Two qubits with antisymmetric exchange, and two modes with transverse coupling

With Pauli matrices X, Y, Z and untruncated oscillators a and b, in units of a's quantum,
H = 1.5(Z₁ + Z₂) − 0.25(X₁Z₂ − Z₁X₂) + a†a + 1.5b†b + 0.6(X₁ + X₂)(a + a†) + 0.6(X₁ + X₂)(b + b†).
Bound the ground energy E from below, by sums of squares and by constraints on the ground state's moments.

Bounds are rounded outwards (lower ones down, upper ones up). Gaps and percentages come from the printed numbers, unless stated otherwise.

H is real. A Ritz state with up to 16 quanta gives E ≤ −3.607328, which is S ≈ 0.566 below the uncoupled level at −3.041. Dropping the squares A†A with A = 0.6(X₁ + X₂) + a and 1.5A†A with A = 0.4(X₁ + X₂) + b leaves −1.2 + 1.5(Z₁ + Z₂) − 1.2X₁X₂ − 0.25(X₁Z₂ − Z₁X₂), so E ≥ −4.4696, a gap of 1.5 S.

Any other squares A†A may be dropped too, if what remains acts on the qubits alone. Letting A combine a, a†, b, b† and qubit operators of the same symmetry gives −3.7100, closing 88% of that gap. Further terms in A, the best pair first, with the runners-up in brackets:
Z₁Z₂a and Z₁Z₂a†: −3.6542, 95% closed (in their place, the pair with X₁X₂a would reach about −3.6602 and that with Z₁a −3.6649).
Z₁b and Z₁b†: −3.6458, 96% closed (in their place, the pair with Z₂b would reach about −3.6458 and that with X₁X₂b −3.6467).
X₁X₂a and X₁X₂a†: −3.6359, 97% closed (in their place, the pair with Y₁Y₂a would reach about −3.6367 and that with Z₁a −3.6386).
X₁X₂b and X₁X₂b†: −3.6123, 99% closed (in their place, the pair with iX₁Y₂b would reach about −3.6265 and that with iX₁Y₂a −3.6283).

Pruned and rounded, such a certificate is H = R + Σ Qᵢⱼvᵢ†vⱼ, with Q positive semidefinite and given by its lower triangle:
v = (X₁, iY₁, X₂, iY₂, Z₁X₂, a, a†, b, b†),
Q = [0.602; −0.343, 0.311; 0.606, −0.493, 0.805; −0.338, 0.305, −0.486, 0.302; 0.004, −0.109, 0.143, −0.107, 0.102; 0.48, −0.182, 0.333, −0.179, −0.107, 0.863; 0.12, −0.182, 0.267, −0.179, 0.107, 0, 0.137; 0.486, −0.15, 0.376, −0.148, −0.08, −0.107, −0.021, 1.415; 0.114, −0.15, 0.224, −0.148, 0.08, 0.021, 0.107, 0, 0.085].
Expanding reproduces H's terms with oscillators, for example:
X₁a: 0.48 + 0.12 = 0.6
X₂a: 0.333 + 0.267 = 0.6
X₁b: 0.486 + 0.114 = 0.6
X₂b: 0.376 + 0.224 = 0.6
a†a: 0.863 + 0.137 = 1
b†b: 1.415 + 0.085 = 1.5
iY₁a: 0.182 − 0.182 = 0
iY₂a: 0.179 − 0.179 = 0
iY₁b: 0.15 − 0.15 = 0
iY₂b: 0.148 − 0.148 = 0
What remains is R = −2.344 + 0.528(Z₁ + Z₂) − 0.994X₁X₂ − 0.25(X₁Z₂ − Z₁X₂) − 0.61Y₁Y₂ − 0.214Z₁Z₂, whose lowest eigenvalue gives E ≥ −3.735. This short version closes 85% of the first gap.

Allowing every A that is linear in the oscillators is the same as minimizing ⟨H⟩ over moments of degree 2 with all ⟨A†A⟩ ≥ 0, and gives −3.60783. An eigenstate also has ⟨[H, O]⟩ = 0, which that optimum violates. Of the most violated cases, these four gain most, with shares from unrounded bounds:
[H, X₁a] = −0.6 − 0.6X₁X₂ − X₁a + 3iY₁a + 0.5iY₁X₂a has the mean 0.0029. Imposed alone, it closes under 1% of what is left.
[H, X₂a] = −0.6 − 0.6X₁X₂ − X₂a + 3iY₂a − 0.5iX₁Y₂a has the mean 0.0029. Imposed alone, it closes under 1% of what is left.
[H, iY₁Z₂b] = 0.6(Y₁Y₂ − Z₁Z₂) + 0.5Z₁b + 3X₁Z₂b − 1.5iY₁Z₂b + 1.2(Y₁Y₂ab + Y₁Y₂a†b − Z₁Z₂ab − Z₁Z₂a†b + Y₁Y₂b² + Y₁Y₂b†b − Z₁Z₂b² − Z₁Z₂b†b) has the mean 0.0026. Imposed alone, it closes under 1% of what is left.
[H, iY₁Z₂a] = 0.6(Y₁Y₂ − Z₁Z₂) + 0.5Z₁a + 3X₁Z₂a − iY₁Z₂a + 1.2(Y₁Y₂a² + Y₁Y₂a†a − Z₁Z₂a² − Z₁Z₂a†a + Y₁Y₂ab + Y₁Y₂b†a − Z₁Z₂ab − Z₁Z₂b†a) has the mean 0.0040. Imposed alone, it closes under 1% of what is left.
A ground state has ⟨O†[H, O]⟩ ≥ 0 as well, since O cannot lower its energy. The cases that limit the fourth moments are
O = a²: ⟨1.2(X₁a†²a + X₂a†²a) + 2a†²a²⟩ ≤ 0.
O = ab: ⟨0.6(X₁a†b†a + X₂a†b†a + X₁a†b†b + X₂a†b†b) + 2.5a†b†ab⟩ ≤ 0.
O = b²: ⟨1.2(X₁b†²b + X₂b†²b) + 3b†²b²⟩ ≤ 0.

In the table O runs over the products whose commutator fits the degree, and ⟨Oᵢ†[H, Oⱼ]⟩ is a positive matrix. A row keeps the bound from a subset of its constraints if that came out higher.
constraints | moments | lower bound | gap/S | time
degree 2: squares | 125 | −3.60783 | 8.9e-4 | 20 ms
and [H, O] | 125 | −3.60774 | 7.3e-4 | 20 ms
and O†[H, O] | 125 | −3.60771 | 6.7e-4 | 80 ms
degree 4: squares alone | 571 | −3.60783 | 8.9e-4 | 0.5 s
and O†[H, O] for O = a², ab, b² | 571 | −3.60765 | 5.7e-4 | 0.4 s
and [H, O] | 571 | −3.607375 | 8.3e-5 | 0.6 s
and O†[H, O] | 571 | −3.607375* | 8.3e-5 | 4 s
*Proved, but the solver was too inaccurate to tell whether these constraints give more.
Squares of degree 4 alone gain nothing, as their quartic terms cannot cancel. The solver's residuals are bounded with the ground state's ‖aᵏψ‖ ≤ 1.2ᵏ and ‖bᵏψ‖ ≤ 0.8ᵏ, which follow from taking those powers for O. Maximizing ⟨H⟩ under the last row's constraints gives E ≤ −3.607239 with no trial state.

With ⟨H⟩ held below the Ritz bound, the sixth row encloses these moments of the equal mixture of ground states:
moment | first row's optimum (uncertified) | proved
⟨Z₁⟩ | −0.758 | [−0.760, −0.757]
⟨Z₂⟩ | −0.758 | [−0.760, −0.757]
⟨X₁Z₂⟩ | 0.126 | [0.123, 0.130]
⟨Z₁X₂⟩ | −0.126 | [−0.130, −0.123]
⟨X₁a⟩ | −0.486 | [−0.487, −0.484]
⟨X₂a⟩ | −0.486 | [−0.487, −0.484]
⟨X₁b⟩ | −0.359 | [−0.359, −0.357]
⟨X₂b⟩ | −0.359 | [−0.359, −0.357]
⟨a²⟩ | 0.583 | [0.581, 0.585]